Temple's bound for LiH₄⁶⁺ as a square pyramid

Nuclei 1–4 (charge 1) are at height z = 0, 0.84 from the z axis, at azimuths 0°, 90°, 180° and 270°; nucleus 5 (charge 3) is at (0,0,1.44). They are held fixed. An electron in ℝ³, at distances r₁, …, r₅ from them, has H = −½Δ − 1/r₁ − 1/r₂ − 1/r₃ − 1/r₄ − 3/r₅ in atomic units. We enclose its ground energy E from a trial function's mean ⟨H⟩ and variance σ².

Bounds are rounded outwards (lower ones down, upper ones up), and gaps come from the printed numbers. Each basis's ⟨H⟩ and Eckart's numerator are rounded up, and ρ and Eckart's denominator down.

The point group C₄v makes the sites within {1–4} equivalent. The distances, which the sums use unrounded, are
site | to 1 | to 2 | to 3 | to 4 | to 5 | others' charge/distance, summed | ⟨H⟩ in its 1s orbital
1 | 0 | 1.19 | 1.68 | 1.19 | 1.67 | 4.08 | −4.01
5 | 1.67 | 1.67 | 1.67 | 1.67 | 0 | 2.40 | −6.90

The ground state has no node, so the group leaves it unchanged, and all trial functions below are invariant too. If ρ is at most the next level of that symmetry, then ⟨(H−E)(H−ρ)⟩ ≥ 0, so E ≥ ⟨H⟩ − σ²/(ρ − ⟨H⟩) once ⟨H⟩ < ρ. Birman–Schwinger with N Sturmian shells on each of the 5 sites and a bounded tail certifies these floors under the first three such levels:
N | lowest | second | third | time
2 | −9.40 | −5.47 | −4.05 | 20 ms
4 | −7.51 | −4.96 | −3.09 | 20 ms
6 | −7.16 | −4.89 | −2.89 | 30 ms
8 | −7.06 | −4.87 | −2.84 | 60 ms
12 | −6.99 | −4.85 | −2.83 | 0.3 s
18 | −6.968 | −4.842 | −2.827 | 4.5 s
So take ρ = −4.85.

As a first trial function u, add up
2e^(−0.8r₅²) + 10e^(−4r₅²) + 8e^(−25r₅²).
With T = −½Δ and V = T − H, normalized u has ⟨T⟩ = 4.67, ⟨V⟩ = 11.51, ‖Tu‖² = 77.6, 2⟨Tu,Vu⟩ = 217.2 and ⟨V²⟩ = 207.0. So ⟨H⟩ is in [−6.85, −6.84] and σ² = ‖Hu‖² − ⟨H⟩² ≈ 77.6 − 217.2 + 207.0 − 46.8, from unrounded integrals, is at most 20.8, which gives E ≥ −6.85 − 20.8/1.99 ≥ −17.4.

Now give each site Gaussians with exponents 0.2×2.5ʲ, j = 0–31 for s, 1–10 for p, 1–6 for d and 2–4 for f, and keep their combinations of that symmetry; the interval integrals take 4.0 s. Temple uses the Ritz vector, and Lehmann's bound is Temple's maximized over the basis, which grows in j or in angular momentum, whichever gives the smaller σ². The split is the percentage of σ² within 0.04 of a site, from 0.04 to 0.4, and beyond 0.4 (uncertified).
basis | size | ⟨H⟩ | σ² ≤ | split | Temple | Lehmann | its gap/(−E)
s, j≤3 | 8 | −6.489 | 19.5 | 38/53/9 | −18.39 | −12.29 | 83%
s, j≤6 | 14 | −6.906 | 15.1 | 86/13/1 | −14.26 | −10.32 | 49%
s, j≤10 | 22 | −6.918 | 3.18 | 93/2/5 | −8.46 | −8.15 | 18%
s, j≤15 | 32 | −6.918 | 0.525 | 61/7/32 | −7.18 | −7.15 | 3.3%
s, j≤20 | 42 | −6.9188 | 0.243 | 17/14/69 | −7.037 | −6.995 | 1.1%
sp, j≤20 | 72 | −6.9535 | 0.0470 | 67/3/30 | −6.976 | −6.975 | 0.31%
sp, j≤25 | 82 | −6.95359 | 0.0191 | 19/7/74 | −6.9627 | −6.9595 | 0.085%
spd, j≤25 | 106 | −6.95493 | 0.00474 | 67/4/29 | −6.9572 | −6.9570 | 0.030%
spd, j≤31 | 118 | −6.954939 | 0.00181 | 13/12/75 | −6.95580 | −6.95559 | 0.0094%
spdf, j≤31 | 133 | −6.955011 | 0.000449 | 47/10/43 | −6.95523 | −6.95521 | 0.0029%
In the last row Temple's bound is 0.000449/2.11 ≈ 0.00021 under ⟨H⟩, and beats the Sturmian floor −6.968.

Raising the top exponent from 1907 to 186265 divides σ² by 6.1 and lifts Temple's bound by 1.3, while the unrounded ⟨H⟩ moves by 6×10⁻⁵. A missing cusp costs variance in proportion to (charge × ψ)² at the site. The best ψ has |ψ| = 0.075 at {1–4} and |ψ| = 2.9 at {5}, which, counting every site, predicts shares of <1% and 100%; within 0.04 of the sites, the row s, j≤10 has <1% and 100%. In the row s, j≤6, Lehmann's vector cuts Temple's error, measured from −6.955011, 2.2-fold although only 45% of it is the wanted state; 48% is the last row's second Ritz state, at −4.84.

Leaving out some of the 133 functions moves the two unrounded bounds as follows:
left out | ⟨H⟩ rises by | Lehmann falls by
j>10 | 5.8×10⁻⁵ | 0.24
exponents up to 0.5 | 0.00082 | 0.0020
p | 0.0053 | 0.013
d | 0.00095 | 0.0021
f | 7.2×10⁻⁵ | 0.00038
those on {1–4} | 0.0017 | 0.0020
those on {5} | 1.2 | 0.63

With ρ = −5.47 from N = 2, Temple's last gap would be 0.00030 in place of 0.00021. Lehmann's method with two levels under ρ = −2.83 gives E ≥ −6.95512. Its floor for the second level of this symmetry, with the second Ritz value, puts that level in [−4.83881, −4.83865], which is [2.11620, 2.11647] above E. By Eckart's inequality, at most (⟨H⟩ − E)/(ρ − E) ≤ 0.00011/2.10 ≤ 5.3×10⁻⁵ of the last Ritz vector's squared norm lies outside the true state. Altogether −6.95512 ≤ E ≤ −6.955011.